How small can Ac⁶⁰⁺ be?

Ac⁶⁰⁺ (copper-like actinium) has 29 electrons and a fixed nucleus, with H = Σᵢ(−½∇ᵢ² − 89/rᵢ) + W (continuum, nonrelativistic, atomic units), where W sums 1/rᵢⱼ over 406 pairs. What do bounds on energies prove about ⟨Σrᵢ⟩, ⟨Σrᵢ²⟩ and ⟨Σ1/rᵢ²⟩ in an exact ground state, of energy E?

Bounds are rounded outwards (lower ones down, upper ones up), as are the two percentages that pin ⟨Σ1/rᵢ²⟩. The gap and percentages come from the printed numbers.

The Hartree–Fock determinant [Ar] 3d¹⁰ 4s ²S gives E ≤ −20730. So for an observable A and any number t, a lower bound L on H + tA gives, in the ground state, t⟨A⟩ ≥ L − E ≥ L + 20730. Smearing the 29 electrons to Gaussians of width s lowers their repulsion, and their difference from a screening charge (charges q shaped like exp(−r²/a²)) has a positive Coulomb energy. Dropping that square gives Onsager's inequality W ≥ Σᵢu(rᵢ) − D, with u(r) = maxₛ[Σq erf(r/√(a² + s²))/r − 1/(√(2π)s)] and D = ΣΣqq′/√(π(a² + a′²)). That leaves independent electrons, whose lowest levels we add up. At t = 0, (q, a) = (1.6, 0.016), (5.9, 0.046), (16.1, 0.12), (5.4, 0.21) gives D ≤ 3194.83 (the unrounded sum of self-energies near 63.8, 302, 862, 55.4 and cross terms near 219, 240, 46.3, 834, 167, 406). At a few radii, with one term for each Gaussian and the smeared electron's self-energy last, adding the terms as rounded:

r | best s | u(r) | screened charge 89 − ru
0.01 | 0.012 | 83 + 138 + 150 + 29 − 33 = 367 | 85.3
0.02 | 0.014 | 65 + 131 + 149 + 29 − 28 = 346 | 82.1
0.05 | 0.023 | 31.6 + 98.0 + 140.8 + 28.3 − 17.3 = 281.4 | 74.9
0.1 | 0.038 | 16.0 + 58.0 + 118.9 + 26.6 − 10.5 = 209.0 | 68.1
0.2 | 0.070 | 8.0 + 29.5 + 77.1 + 21.6 − 5.7 = 130.5 | 62.9
0.5 | 0.22 | 3.20 + 11.78 + 32.05 + 10.58 − 1.81 = 55.80 | 61.1

Lower bounds on the filled levels of −½∇² − 89/r + u are 1s² −3608.87, 2s² −734.94, 2p⁶ −717.08, 3s² −274.98, 3p⁶ −266.50, 3d¹⁰ −250.71, 4s −141.75, so E ≥ −17787.91 − 3194.83 ≥ −20983. That gap, 253 or 1.2% of the upper bound's size, gets divided by t, so t can't be small, while a large t distorts the atom.

The virial theorem puts the kinetic energy at T ≤ 20983. Hardy's inequality gives ⟨Σ1/rᵢ²⟩ ≤ 8T ≤ 167864. Filling oscillator shells, 2 × 1.5 + 6 × 2.5 + 12 × 3.5 + 9 × 4.5 = 100.5, gives ⟨Σrᵢ²⟩ ≥ 100.5²/2T ≥ 0.240. Filling hydrogenic ones gives ⟨Σ1/rᵢ⟩ ≤ 2√((2/2 + 8/8 + 18/18 + 1/32)T) ≤ 505, so ⟨Σrᵢ⟩ ≥ 29²/505 ≥ 1.66. Adding tA to the one-electron potential, and refitting the screening, gives, around the best t:

A | t | L | ⟨A⟩
Σ1/rᵢ² | −0.015 | −21649 | ≤ 61267
Σ1/rᵢ² | −0.03 | −22418 | ≤ 56267
Σ1/rᵢ² | −0.07 | −25330 | ≤ 65715
Σ1/rᵢ² | 0.02 | −20218 | ≥ 25600
Σ1/rᵢ² | 0.05 | −19261 | ≥ 29380
Σ1/rᵢ² | 0.1 | −18005 | ≥ 27250
Σrᵢ | 500 | −19296 | ≥ 2.86
Σrᵢ | 1000 | −17750 | ≥ 2.98
Σrᵢ | 2000 | −14878 | ≥ 2.92
Σrᵢ² | 1500 | −20189 | ≥ 0.360
Σrᵢ² | 3000 | −19529 | ≥ 0.400
Σrᵢ² | 7000 | −18024 | ≥ 0.386

With the term 3000r², (q, a) = (1.6, 0.016), (5.4, 0.044), (18.1, 0.11), (3.8, 0.16) gives D ≤ 3567.42 and, per electron, the lower bounds 1s² −3583.39, 2s² −700.18, 2p⁶ −685.41, 3d¹⁰ −183.96, 3s² −182.61, 3p⁶ −181.99, 4f 15.62, so H + tA ≥ −15960.74 − 3567.42 ≥ −19529. Hence ⟨Σrᵢ²⟩ ≥ (−19529 + 20730)/3000 ≥ 0.400. Compared with t = 0, this filling has 1 more in 4f, with 1 fewer in 4s.

With the term 1000r, (q, a) = (1.6, 0.016), (5.7, 0.044), (18.3, 0.11), (3.3, 0.16) gives D ≤ 3626.55 and, per electron, the lower bounds 1s² −3562.10, 2s² −644.97, 2p⁶ −636.15, 3d¹⁰ −111.63, 3p⁶ −108.42, 3s² −108.06, 4f 91.00, so H + tA ≥ −14122.98 − 3626.55 ≥ −17750. Hence ⟨Σrᵢ⟩ ≥ (−17750 + 20730)/1000 ≥ 2.98.

The term −0.03/r² lowers the effective l of s states to √(¼ − 0.06) − ½ = −0.064. Then (q, a) = (1.7, 0.015), (5.9, 0.045), (16.5, 0.12), (4.8, 0.21) gives D ≤ 3253.79 and, per electron, the lower bounds 1s² −4156.22, 2s² −792.70, 2p⁶ −732.18, 3s² −289.09, 3p⁶ −270.30, 3d¹⁰ −252.57, 4s −147.05, so H + tA ≥ −19163.65 − 3253.79 ≥ −22418. Hence ⟨Σ1/rᵢ²⟩ ≤ (−22418 + 20730)/(−0.03) ≤ 56267.

For comparison, per electron in the determinant's (not canonical) orbitals:

subshell | ⟨1/r²⟩ | ⟨r⟩ | ⟨r²⟩
1s | 15680 | 0.0170 | 0.000386
2s | 1783 | 0.0710 | 0.00590
2p | 595 | 0.0599 | 0.00433
3s | 437 | 0.173 | 0.0340
3p | 145 | 0.164 | 0.0310
3d | 84.6 | 0.142 | 0.0233
4s | 155 | 0.331 | 0.123
sum over all 29 | 41241 | 3.62 | 0.649

So ⟨Σ1/rᵢ²⟩, of which 1s supplies 76%, is pinned between 71% and 137% of the determinant's value. The bound on ⟨Σrᵢ⟩ reaches 82% (from T alone, 46%), and that on ⟨Σrᵢ²⟩, of which 3d supplies 36%, reaches 62% (from T alone, 37%). Neither gets an upper bound, since for t < 0 the energy is unbounded below.